The transverse-field Ising model on a ring of 9, at Γ = 4

With Pauli matrices on 9 sites, H = C − Γ Σ Xᵢ and C = Σ J ZᵢZⱼ over 9 bonds:
J = 1 on 1–2, 1–9, 2–3, 3–4, 4–5, 5–6, 6–7, 7–8, 8–9
Bound the lowest energy E₀.

Bounds are rounded outwards (lower ones down, upper ones up), and the values g(b) are rounded down before they are summed. Errors come from the printed bounds.

C is least, −7, in 18 configurations, such as {1,3,5,7} down, which frustrates 8–9. So −7 − 9×4 = −43 ≤ E₀ ≤ −36, the energy with every X = 1. Give each site half of its bonds' energy, of size at most ½Σ|J|. Xᵢ anticommutes with that, so E₀ ≥ −9×√(4² + 1²) ≥ −37.108.

No off-diagonal element is positive, so E₀ ≥ min Hψ/ψ over configurations, for any ψ > 0 (Barta). Take ψ = r^(C/2) with r = 0.885. If flipping site i raises C by 2bᵢ, then Hψ/ψ = Σ g(bᵢ) with g(b) = −b/2 − 4×0.885ᵇ, which is at least −4.133 at b = 2, −4 at 0, −4.108 at −2. The worst configuration at each value of C:
C | configurations | down spins of the worst | Hψ/ψ
−7 | 18 | {1,3,5,7} | 7g(2) + 2g(0) ≥ −36.931
−3 | 168 | {1,3,5} | 5g(2) + 2g(0) + 2g(−2) ≥ −36.881
1 | 252 | {1,3} | 3g(2) + 2g(0) + 4g(−2) ≥ −36.831
5 | 72 | {1} | g(2) + 2g(0) + 6g(−2) ≥ −36.781
9 | 2 | {} | 9g(−2) ≥ −36.972
So Barta's bound is E₀ ≥ −36.972.

The eigenvector certifies −36.56473 ≤ E₀ ≤ −36.56472. It has mean X ≈ 0.98, and weight ≈ 0.082 on the 18 minima of C. Optimized Barta and Rayleigh bounds, with sizes counted after symmetry, and errors from that upper end relative to the 0.56472 that it gains below −36:
  log ψ ∝ C (1 parameter): −36.942 (67%) and −36.5624 (0.41%)
  + ZᵢZⱼ at distance 2 (2 parameters): −36.590 (4.5%) and −36.56469 (<0.01%)
  + all ZᵢZⱼ (4 parameters): −36.5691 (0.78%) and −36.56472 (<0.01%)
Minimizing ⟨H⟩ subject only to ⟨O†O⟩ ≥ 0 needs no enumeration. It gives −36.5693 (0.81%; 13 moments) with O spanned by 1 and single Paulis, −36.5693 (0.81%; 20 moments) with bond ZZ too and −36.56474 (<0.01%; 82 moments, 0.3 s) with all bond strings.

The two simple lower bounds at other fields, each retuned, with wC shared out among the sites and the rest bounded by C's minimum:
Γ | w | anticommutation ≥ | r | Barta ≥ | E₀ ≤
0.25 | 0.3 | −8.42 | 0.37 | −7.74 | −7.64
1 | 1 | −12.73 | 0.655 | −12.01 | −11.34
3 | 1 | −28.47 | 0.8516 | −28.24 | −27.75
10 | 1 | −90.45 | 0.9516 | −90.39 | −90.22